Foreseeing from small pieces where a 2-RDM bound needs help: 6 electrons in 6 orbitals of sulfine with its C–S–O angle at 125°

Sulfine (CH₂OS, SMILES C=S=O), with its C–S–O angle set to 125°. Bond lengths in Å: C–S 1.63; S–O 1.46; C–H4 1.07. We keep 6 electrons in 6 localized RHF/6-31G orbitals, and freeze the other 26. Filled in the mean field: 1 = σ(C–S), 2 = σ(C–H4), 3 = π(C–S). Empty: 4 = π*(C–S–O), 5 = σ*(C–S), 6 = σ*(C–H4).

H = Σ h_pq E_pq + ½ Σ (pq|rs)(E_pq E_rs − δ_qr E_ps), where E_pq = a_p†a_q + b_p†b_q, and a and b annihilate up and down electrons. Our bounds are for this finite model, defined by these rounded integrals, with h_pq = h_qp, (pq|rs) = (qp|rs) = (rs|pq) and all others zero. Repulsion integrals under 8 were replaced by their mean field. All energies are in millihartree.
h11 = −3220, h22 = −2923, h33 = −2415, h44 = −2148, h55 = −2123, h66 = −1970, h12 = −160, h15 = −222, h16 = −35, h25 = −79, h26 = −292, h34 = −259, h56 = −46
(11|11) = 661, (11|22) = 397, (11|33) = 449, (11|44) = 426, (11|55) = 552, (11|66) = 391, (22|22) = 696, (22|33) = 348, (22|44) = 370, (22|55) = 388, (22|66) = 643, (33|33) = 404, (33|44) = 391, (33|55) = 414, (33|66) = 335, (44|44) = 410, (44|55) = 416, (44|66) = 356, (55|55) = 513, (55|66) = 381, (66|66) = 648
(12|12) = 16, (13|13) = 48, (14|14) = 18, (15|15) = 123, (16|16) = 18, (23|23) = 19, (24|24) = 26, (25|25) = 20, (26|26) = 156, (34|34) = 115, (35|35) = 21, (36|36) = 10, (45|45) = 26, (46|46) = 16, (56|56) = 19
(11|12) = 14, (11|15) = 36, (11|16) = −9, (11|25) = 31, (11|26) = 93, (11|34) = 25, (22|12) = 21, (22|15) = 100, (22|16) = 28, (22|26) = 8, (22|34) = 116, (33|12) = 10, (33|25) = 15, (33|26) = 62, (44|12) = 9, (44|15) = 28, (44|25) = 11, (44|26) = 76, (44|34) = 26, (55|12) = 11, (55|15) = 38, (55|25) = 20, (55|26) = 91, (55|34) = 21, (66|12) = 13, (66|15) = 100, (66|16) = 21, (66|26) = −24, (66|34) = 109
(12|15) = 13, (12|16) = 14, (12|25) = 14, (12|26) = 12, (12|34) = 8, (12|56) = 12, (13|23) = 11, (13|24) = 16, (13|45) = 32, (13|46) = 10, (14|23) = 8, (14|24) = 8, (14|35) = 18, (15|26) = 41, (15|34) = 90, (15|56) = −8, (16|25) = 11, (16|56) = 16, (23|24) = 21, (23|36) = 11, (23|46) = 15, (24|36) = 14, (24|45) = 10, (24|46) = 18, (25|56) = 15, (26|34) = 37, (26|56) = −9, (36|46) = 12

We want to raise a lower bound on the energy E of the lowest singlet. In a large molecule, trying every condition would be too slow. Can small pieces of it, as in the method of increments, tell us which to add? The variational 2-RDM (two-electron reduced density matrix) lower bound, or bootstrap, is a semidefinite program. Its unknowns are the one- and two-body moments (expectation values), and it minimizes ⟨H⟩ under conditions that the true state meets. The moments that it finds, the minimizer, need not be those of any state. They can be taken real, and averaged over spin rotations and the changes of orbitals' signs that leave H unchanged. We start with the sum rules ⟨N⟩ = 6, ⟨E_pq N⟩ = 6⟨E_pq⟩ and ⟨S²⟩ = 0, and with ⟨O†O⟩ ≥ 0 for every O that removes two electrons (the P condition), adds two (Q) or moves one (G). At each step we try several further conditions, and keep the cheapest that gains at least nine tenths as much as the best.

For orbital 1, say, α1 = a1†a1, β1 = b1†b1, α1′ = 1 − α1, n1 = E11, m1 = 2 − n1, S1 is its spin, and z1, s1 and d1 project on zero, single and double occupation. A configuration lists the number of electrons in each orbital. The upper bound comes from a trial state, here the lowest singlet eigenvector, at −10805.876. Its main configurations, with their weights rounded down, are 222000 94.9%, 220200 2.7%, 121110 0.86%, 202002 0.69%, 022020 0.31%, 211101 0.16%. Numbers are computed in floating point unless they are called proved. Proved bounds are rounded outwards. Unproved energies and gains can be off by 1 in their last digit, as we round them so that they add up. Working uses the printed numbers, an expectation value given without working uses the unrounded moments, and a 0 may be a small number rounded.

We group each empty orbital with the filled one with which it has the largest exchange integral (pq|pq), which gives {1,5}, {2,6} and {3,4}. A piece is a few of these groups, with the other orbitals frozen at their mean-field occupations. P, Q and G are exact for two electrons or two holes, so the error starts with pairs of groups. We compare them with the lowest singlet of each such piece that has two to four empty orbitals.
piece | filled orbitals | largest integral that excites both | gap
{1,2,5,6} | σ(C–S) and σ(C–H4) | (15|26) = 41 | 0.724
{1,3,4,5} | σ(C–S) and π(C–S) | (15|34) = 90 | 0.880
{2,3,4,6} | σ(C–H4) and π(C–S) | (26|34) = 37 | 1.578
If these errors simply added, the whole bound's would be 3.182.

Step 1. P, Q and G give −10810.115, which leaves a gap of 4.239. We show a few of the moments, rounded, in units of 10⁻⁴. We mostly pick ones that differ a lot from the trial state's, or that a test below depends on.
moment | meaning | trial state | minimizer
d6 | σ*(C–H4) doubly occupied | 74 | 94
z2 | σ(C–H4) empty | 76 | 95
m1m2 | holes in σ(C–S) times holes in σ(C–H4) | 13 | 87
m1n6 | holes in σ(C–S) times electrons in σ*(C–H4) | 14 | 83
S1·S2 | spin correlation of σ(C–S) and σ(C–H4) | −5 | −8
S1·S6 | spin correlation of σ(C–S) and σ*(C–H4) | 2 | 10
E62² | a pair from σ(C–H4) to σ*(C–H4) | −1696 | −1841
Against the trial state, the minimizer changes the terms of H that move no electrons by +5.17. Among the others, it saves most on moving a pair from σ(C–H4) to σ*(C–H4) (−2.27), then a pair from π(C–S) to π*(C–S–O) (−1.87), then two electrons from σ(C–S) and π(C–S) to π*(C–S–O) and σ*(C–S) (−1.87).
With K = n4 + n5 + n6 electrons excited, ⟨K(K − 1)⟩/⟨K⟩ would be 1 for double excitations alone. It is 1.05 in the trial state and 1.39 in the minimizer, whose excitations come in larger bunches.

To find the numbered tests, we scan thousands of simple inequalities at the minimizer, and pick a few that it breaks, favouring short ones with a large estimated gain.

(1) W = 2 S4·S6 − 3 S1·S6 vanishes unless σ*(C–H4) has an unpaired electron. If only orbital 4 has one too, W ≥ −3/2, and if only 1 has, W ≥ −¾. If both have, W is −¼ in the quartet and ¼ ± ½√19 in the doublets. So, rounding down, W ≥ −2 s6.
⟨2 s6 + 2 S4·S6 − 3 S1·S6⟩ = 2(8) + 2(−10) − 3(10) = −34, which is impossible. The trial state gives 21.6.

(2) The spin of σ(C–H4) can't pair fully with σ(C–S) and π(C–S) at once. They have spin j ≤ 1, and its product with a spin ½ is at least −(j + 1)/2. So S2·(S1 + S3) ≥ −s2.
⟨s2 + S1·S2 + S2·S3⟩ = 11 + (−8) + (−11) = −8, which is impossible. The trial state gives 10.2.

Erdahl's T1 condition is ⟨O†O + OO†⟩ ≥ 0 for any sum O of products of three annihilators. The three-body terms cancel. T2 is like T1, but for products of a creator followed by two annihilators. Braces limit O to some orbitals. Doublet or quartet limits O to that spin. We can ask that a few orbitals have a positive reduced density matrix, with only the electron numbers and spins that the other orbitals can complete. Its higher moments are new unknowns, shared with any other condition on those orbitals.
A condition's cost is its number of Lagrange multipliers: one for an equation or inequality, and r(r + 1)/2 for each spin block with r rows, which makes 2034 for P, Q and G. Its gain is the rise in the bound when we add it and solve again. Its gain in its piece is defined in the same way, for the piece made of its own orbitals, with the conditions kept so far that lie there.
condition | cost | gain in its piece | gain
T1 on {1,2,5,6} | 220 | 0.705 | 0.930
T1 on {1,3,4,5} | 220 | 0.586 | 0.725
T1 on {2,3,4,6} | 220 | 1.544 | 1.176
quartet T2 on {2,3,4,6} | 300 | 1.544 | 1.348
density matrix of {1,2,5,6} | 860 | 0.724 | 2.020
density matrix of {1,3,4,5} | 860 | 0.880 | 0.894
We keep the density matrix of {1,2,5,6}, and the gap falls to 2.219.

Step 2. The unit is now 10⁻⁵.
moment | meaning | trial state | minimizer
d5 | σ*(C–S) doubly occupied | 380 | 485
m2m3 | holes in σ(C–H4) times holes in π(C–S) | 300 | 1516
m2n4 | holes in σ(C–H4) times electrons in π*(C–S–O) | 391 | 1540
S3·S5 | spin correlation of π(C–S) and σ*(C–S) | 210 | 363
E43² | a pair from π(C–S) to π*(C–S–O) | −32598 | −34344
⟨K(K − 1)⟩/⟨K⟩ is 1.37, against 1.05 in the trial state.

The negative eigenvalues of the whole T1 matrix, over spin orbitals, add up to −5922 in those units, with most weight on products of the orbitals 246 (20%), 135 (17%), 345 (10%) and 134 (8%). Those of T2 add up to −27499, led by 3†26 (6%), 4†34 (6%), 3†34 (5%) and 4†15 (4%).

(3) The spin of π(C–S) can couple to σ*(C–S) only while that holds one electron, and S3·S5 is −¾ in a singlet and ¼ in a triplet. So S3·S5 ≤ ¼ s5.
⟨¼ s5 − S3·S5⟩ = ¼(841) − 363 ≈ −153, which is impossible. The trial state gives 34.

(4) X = β4 + α6 + β6 − α2′ − β2′ takes integer values, so X(X − 1) ≥ 0.
⟨½X(X − 1)⟩ = ⟨α2′ + β2′ + α2′β2′ − α2′β4 − β2′β4 − α2′α6 − β2′α6 − α2′β6 − β2′β6 + β4α6 + β4β6 + α6β6⟩ = 954 + 954 + 853 − 430 − 340 − 918 − 856 − 856 − 918 + 252 + 241 + 842 = −222, which is impossible. The trial state gives 54.

T2′ extends T2 by letting each of its two squares add its own single annihilators, on any of the same orbitals, to O.
condition | cost | gain in its piece | gain
T1 on {1,2,5,6} | 220 | 0.000 | 0.000
T1 on {2,3,4,6} | 220 | 1.544 | 0.795
quartet T2 on {1,2,5,6} | 300 | 0.000 | 0.000
quartet T2 on {2,3,4,6} | 300 | 1.544 | 0.713
density matrix of {1,3,4,5} | 860 | 0.880 | 0.643
density matrix of {2,3,4,6} | 860 | 1.578 | 0.998
T2′ on {1,3,4,5} | 2928 | 0.876 | 0.525
The last addition has cut the gain of T1 on {1,2,5,6} from 0.930 to 0.000. We keep the density matrix of {2,3,4,6}, and the gap falls to 1.221.

Step 3. The unit is now 10⁻⁴.
moment | meaning | trial state | minimizer
n4 | electrons in π*(C–S–O) | 669 | 707
m1n5 | holes in σ(C–S) times electrons in σ*(C–S) | 235 | 262
m3n4 | holes in π(C–S) times electrons in π*(C–S–O) | 1218 | 1313
E43² | a pair from π(C–S) to π*(C–S–O) | −3260 | −3385
E51² | a pair from σ(C–S) to σ*(C–S) | −1154 | −1243

(5) This tests the amplitude for moving two electrons from σ(C–S) and π*(C–S–O) to π(C–S) and σ*(C–S) with the T1 operators u = a1b3a5, v = a3b3a4 and w = a1b1a4, writing (u,v) for ⟨u†v + vu†⟩.
(u,u) = ⟨α1β3α5 + α1′β3′α5′⟩ = ⟨α5 + α1′β3′ − α1′α5 − β3′α5⟩ = 91 + 40 − 84 − 39 = 8
(v,v) = ⟨α3β3α4 + α3′β3′α4′⟩ = ⟨α4 + α3′β3′ − α3′α4 − β3′α4⟩ = 354 + 306 − 344 − 313 = 3
(w,w) = ⟨α1β1α4 + α1′β1′α4′⟩ = ⟨α4 + α1′β1′ − α1′α4 − β1′α4⟩ = 354 + 42 − 20 − 37 = 339
(u,v) = ⟨a1†a5†a4a3⟩ = −5
(u,w) = ⟨a5†b3†b1a4⟩ = −53
(v,w) = ⟨a3†b3†b1a1⟩ = 14
For O = 9u + 6v + w, (O,O) = 81(8) + 36(3) + 339 + 108(−5) + 18(−53) + 12(14) = −231, which is impossible. The trial state gives 236.

condition | cost | gain in its piece | gain
T1 on {2,3,4,6} | 220 | 0.000 | 0.000
density matrix of {1,3,4,5} | 860 | 0.880 | 0.539
T2′ on {1,2,5,6} | 2928 | 0.000 | 0.000
T2′ on {1,3,4,5} | 2928 | 0.876 | 0.379
We keep the density matrix of {1,3,4,5}, and the gap falls to 0.682.

In one more step we solve with 5 conditions, but find none that narrows the gap, so we stop.

At two of the three steps, a condition with the largest gain in its piece also gained most in the whole. These three additions cost 2580. Leaving out each addition in turn would lose 1.375, 0.894 and 0.539. For comparison, P, Q and G would leave 0.752 with all of T1 at a cost of 2695, or 0.101 with all of T2′ at a cost of 30201.

For the conditions that we kept, the Lagrange multipliers write H as a constant plus terms with nonnegative expectation values (a sum-of-squares certificate, too long to print). Rounding them and the trial state, checking in exact arithmetic and rounding the result outwards proves −10806.559 ≤ E ≤ −10805.875.
Evaluating the certificate in the trial state shows where the remaining gap is, rounded so as to add up: 0.009 in P, 0.086 in Q, 0.411 in G, 0.052 in the density matrix of {1,2,5,6}, 0.054 in the density matrix of {2,3,4,6} and 0.070 in the density matrix of {1,3,4,5}.